Stretching zero-point energy of ketene

Consider the 4 bonds of ketene (SMILES C=C=O), leaving out all other motion: 1 is C–C (1.318 Å, a = 1.94 Å⁻¹); 2 is C–O (1.165 Å, a = 2.29 Å⁻¹); 3 and 4 are C–H (1.091 Å, a = 1.9 Å⁻¹). With Δrᵢ a bond's extension and aᵢ its Morse parameter, let xᵢ = aᵢΔrᵢ ∈ ℝ, pᵢ = −i∂/∂xᵢ and yᵢ = 1 − exp(−xᵢ). Wilson's kinetic matrix and B3LYP/def2-SVP force constants, rounded and without couplings under 0.4%, give symmetric matrices g and f. In cm⁻¹, H = p·gp + y·fy, with

p·gp = 10.57p₁² + 12.89p₂² + 65.45(p₃² + p₄²) − 12.48p₁p₂ − 5.122(p₁p₃ + p₁p₄) − 5.181p₃p₄,
y·fy = 66990y₁² + 80900y₂² + 40060(y₃² + y₄²) + 8534y₁y₂ + 915.2(y₁y₃ + y₁y₄) − 899.2(y₂y₃ + y₂y₄).

Bound its lowest eigenvalue E. All claims are about this model, not about experiment.

Bounds, including any figure marked "at least", are rounded outwards (lower ones down, upper ones up); within lower bounds, ε and d·η/2 are rounded up, and the bonds' energies down, while the full N is shrunk slightly. The percentages below come from the printed numbers.

Uncoupled, each bond would be a Morse oscillator with energy √(gᵢᵢfᵢᵢ) − gᵢᵢ/4, in all 838.835 + 1017.954 + 2·1602.874 = 5062.537. Since |2gᵢⱼpᵢpⱼ| ≤ ε(gᵢᵢpᵢ² + gⱼⱼpⱼ²) for ε = |gᵢⱼ|/√(gᵢᵢgⱼⱼ), and likewise for f, paying for the cross terms leaves the shares (0.269, 0.465, 0.862, 0.862) of the gᵢᵢ and (0.924, 0.926, 0.983, 0.983) of the fᵢᵢ. So E ≥ 418.81 + 668.59 + 2·1476.42 = 4040.24, and with one quantum in bond 1 the next level is at least 4873.59.

Completing a square with any vector field F(x) gives p·gp ≥ div F − F·g⁻¹F. Take F = N(y − η) for a matrix N with diagonal d, so that div F = Σdᵢ(1 − yᵢ), and put η = f⁻¹d/2. What remains is a quadratic form, and

E ≥ tr N − d·η/2 whenever f − Nᵀg⁻¹N ⪰ 0.

For N = diag(472.1, 689.7, 1505.8, 1505.8) that matrix has the pivots 36600, 20700, 3370, 4.57, and E ≥ 4173.4 − 30.52. The choice N = √(gf) makes the matrix vanish. Its trace is half the sum of the harmonic frequencies 1258.0, 2267.2, 3181.4, 3301.9, which before their rounding is at least 5004.30. It has d = (787.82, 981.07, 1617.71, 1617.71) and η = (0.00522, 0.00601, 0.0202, 0.0202), whose unrounded values give d·η/2 ≤ 37.69. A rounded version that passes the test exactly is N = [787.82, −259.58, −40.75, −40.75; −205.69, 981.06, −6.64, −6.64; −62.06, −21.55, 1617.69, −33.26; −62.06, −21.55, −33.26, 1617.69], which gives 4966.57.

From above, take the product of exp(−bᵢ(1 − mᵢ)xᵢ + bᵢyᵢ), with b = (79.61, 79.22, 24.74, 24.74) and means ⟨y⟩ = m = (0.00561, 0.00624, 0.0202, 0.0202). Its energy is 2512.29 (kinetic) + 2512.33 (variances) + 38.23 (m·fm). Ritz's method multiplies it by polynomials in y. Each distance below is to the best opposite bound, 4966.61 or 4966.89, relative to the anharmonic correction 37.69.

method | bound | distance | time
N diagonal | ≥ 4142.88 | 2190% | 20 ms
N on bonds that meet (12 entries) | ≥ 4956.4 | 28% | 20 ms
N full (16 entries) | ≥ 4966.61 | 0.74% | 8 ms
degree 0 (1 function) | ≤ 5062.9 | 255% | 30 ms
degree 2 (15 functions) | ≤ 4972.9 | 17% | 30 ms
degree 4 (70 functions) | ≤ 4967.32 | 1.9% | 30 ms
degree 6 (210 functions) | ≤ 4966.92 | 0.82% | 40 ms
degree 8 (495 functions) | ≤ 4966.89 | 0.74% | 40 ms

Temple's inequality cannot start, since 4873.59 is 93.3 below the trial energy. So 4966.61 ≤ E ≤ 4966.89 for ketene, and the uncoupled value is too high by at least 95.

Forcing some entries of N to zero, and maximizing its trace again, shows what the 4 kinds of pair with the largest |NᵢⱼNⱼᵢ| are worth; the loss is the fall in the lower bound. Couplings are relative to the geometric mean of the diagonal, and the correlation of the y's is the Ritz state's.

pairs | bonds | in g | in f | correlation | loss
(1,2) | C–C, C–O | −0.535 | 0.058 | −0.316 | 460
(1,3) (1,4) | C–C, C–H | −0.097 | 0.009 | −0.054 | 110
(3,4) | C–H, C–H | −0.040 | 0 | −0.020 | 64
(2,3) (2,4) | C–O, C–H | 0 | −0.008 | 0.001 | 10

For other masses, recalculate the full N, and the Ritz value at degree 8 with b and m adapted to the new g. A deuteron on bond 3 makes g₃₃ = 35.28 and 4540.96 ≤ E ≤ 4541.24.

Gaps and ratios use the printed bounds unless stated. Intermediate decimals and uncertified values are each rounded from full precision. The final lower bound is that of the full N, kept to eight decimals. The rounded N that is printed proves less.